A ground-state bootstrap for a spin-½ chain with XYY, YYX, X and Z terms

Each site n ∈ ℤ has a spin ½, with Pauli matrices Xₙ, Yₙ, Zₙ, and

H = Σₙ [XₙYₙ₊₁Yₙ₊₂ + YₙYₙ₊₁Xₙ₊₂ − 0.75 Xₙ − Zₙ].

Without a trial state, bound ⟨Xₙ⟩ and the energy per site, e, in every translation-invariant ground state.

Bounds are rounded outwards (lower ones down, upper ones up). Widths and percentages come from the printed bounds.

A ground state is stationary and no local operator A can lower its energy, so ⟨[H, A]⟩ = 0 and ⟨A†[H, A]⟩ ≥ 0. Here

[H, Xₙ] = 2i(−Yₙ − Xₙ₋₂Yₙ₋₁Zₙ − Xₙ₋₁ZₙYₙ₊₁ − Yₙ₋₁ZₙXₙ₊₁ − ZₙYₙ₊₁Xₙ₊₂),
[H, Yₙ] = 2i(Xₙ − 0.75Zₙ + Yₙ₋₂Yₙ₋₁Zₙ + ZₙYₙ₊₁Yₙ₊₂),
[H, Zₙ] = 2i(0.75Yₙ + Xₙ₋₂Yₙ₋₁Xₙ − Yₙ₋₂Yₙ₋₁Yₙ + Xₙ₋₁XₙYₙ₊₁ + Yₙ₋₁XₙXₙ₊₁ + XₙYₙ₊₁Xₙ₊₂ − YₙYₙ₊₁Yₙ₊₂).

A semidefinite program over locally translation-invariant density matrices on four spins gives only ⟨Xₙ⟩ ≥ −1. Each line adds one equation, or the real part of one inequality, rescaled and with its strings translated to the origin. It was picked for its gain and brevity, from up to 12 violated ones tried at that step. Its value at the previous optimum and the program's new bound follow. Any last steps that gained almost nothing are left out.
- A = 2Z₁ + Z₂ + 2iX₁Y₂: ⟨103X₁ + 32Z₁ + 32X₁X₂X₃ − 108X₁Y₂Y₃ + 16X₁Z₂Z₃ − 32Y₁X₂Y₃ − 76Y₁Y₂X₃ + 16Z₁Z₂X₃ + 32X₁Y₂Y₄ − 16X₁Y₃Y₄⟩ ≥ 0 (was −135.00), and now ⟨Xₙ⟩ ≥ −0.777.
- A = Y₁: ⟨4X₁ − 3Z₁ + 4Y₁Y₂Z₃ + 4Z₁Y₂Y₃⟩ = 0 (was −3.08), and now ⟨Xₙ⟩ ≥ −0.631.
- A = Y₁Z₂: ⟨4X₁X₂ + 4X₁Z₂ + 3Y₁Y₂ − 3Z₁Z₂ + 4X₁X₃ − 4Y₁Y₃ + 4Y₁X₂Y₃X₄ − 4Y₁Y₂Y₃Y₄ + 4Y₁Y₂Z₃Z₄⟩ = 0 (was 5.76), and now ⟨Xₙ⟩ ≥ −0.558.
- A = X₁ + 2iY₁: ⟨3X₁ + 5Z₁ − 6X₁Y₂Y₃ − 6Y₁Y₂X₃⟩ ≥ 4 (was 1.84), and now ⟨Xₙ⟩ ≥ −0.514.

Starting afresh from ⟨Xₙ⟩ ≤ 1:
- A = Y₁: ⟨4X₁ − 3Z₁ + 4Y₁Y₂Z₃ + 4Z₁Y₂Y₃⟩ = 0 (was 4.00), and now ⟨Xₙ⟩ ≤ 0.824.
- A = Z₁Y₂: ⟨4X₁X₂ + 3Y₁Y₂ + 4Z₁X₂ − 3Z₁Z₂ + 4X₁X₃ − 4Y₁Y₃ + 4X₁Y₂X₃Y₄ − 4Y₁Y₂Y₃Y₄ + 4Z₁Z₂Y₃Y₄⟩ = 0 (was 6.67), and now ⟨Xₙ⟩ ≤ 0.710.
- A = Y₁X₂: ⟨4X₁X₂ − 4Y₁Y₂ − 7Z₁X₂ − 4X₁Z₃ + 4Y₁Y₂Z₃X₄ − 4Y₁Z₂Y₃X₄⟩ = 0 (was 2.79), and now ⟨Xₙ⟩ ≤ 0.698.

Starting afresh from e ≤ 1.839:
- A = Y₁X₂ + iY₁Y₂: ⟨9X₁ + 16Z₁ − 6X₁Z₂ − 8Z₁Z₂ − 12X₁Y₂Y₃ − 20Y₁Y₂X₃ + 8Y₁Y₂X₃Z₄⟩ ≥ 8 (was −34.81), and now e ≤ 0.344.
- A = X₁ + 2iY₁ + iY₁Z₂: ⟨9X₁ + 8Z₁ + 6X₁Z₂ + 8Z₁Z₂ − 8X₁X₂X₃ − 16X₁Y₂Y₃ + 4Y₁X₂Y₃ − 20Y₁Y₂X₃ − 8Y₁Y₂X₃Z₄⟩ ≥ 8 (was −17.34), and now e ≤ −0.051.
- A = X₁Y₂ + Y₁X₂ + iY₁Y₂: ⟨6X₁ + 20Z₁ − 3X₁Z₂ − 3Z₁X₂ − 8Z₁Z₂ + 8X₁X₂X₃ − 12X₁Y₂Y₃ − 12Y₁Y₂X₃ + 4Y₁Y₂X₃Z₄ + 4Z₁X₂Y₃Y₄⟩ ≥ 8 (was −0.84), and now e ≤ −0.255.

The state may be averaged over complex conjugation and over the Pauli strings that commute with H, which settles many equations. With the remaining ones that fit the window (for single strings A within it), and the inequalities of all A on k adjacent spins, the bounds are as follows. Widths are those of e, relative to the estimate |e| ≈ 1.717 from the trial state below.

spins | k | equations | ⟨Xₙ⟩ | e | width / |e| | time
3 | 1 | 1 | −0.673 to 0.877 | −2.320 to −0.480 | 107% | 0.06 s
4 | 2 | 5 | −0.435 to 0.682 | −1.839 to −0.646 | 69% | 0.1 s
5 | 3 | 22 | −0.026 to 0.560 | −1.7322 to −1.108 | 36% | 2 s
6 | 3 | 94 | 0.068 to 0.548 | −1.7321 to −1.166 | 33% | 26 s

A matrix-product state of bond dimension 32 has ⟨Xₙ⟩ = 0.5367 and proves e ≤ −1.717. On five spins:

conditions | ⟨Xₙ⟩
equations only | −0.587 to 0.587
equations, k = 1 | −0.403 to 0.587
equations, k = 2 | −0.325 to 0.587
equations, k = 3 | −0.026 to 0.560
e ≤ −1.717 only | 0.377 to 0.616
equations, k = 3, e ≤ −1.717 | 0.481 to 0.547

The interval from commutators, of width 0.586, is 2.5 times wider than the one from the trial energy, of width 0.239. On five spins positivity alone gives e ≥ −1.7324, and commutators raise that to −1.7322, closing about 1% of its gap to −1.717. Without a trial state, the best bounds are 0.068 ≤ ⟨Xₙ⟩ ≤ 0.548 and −1.7321 ≤ e ≤ −1.166. They come from the first table's row for six spins. The programs' certificates are not printed.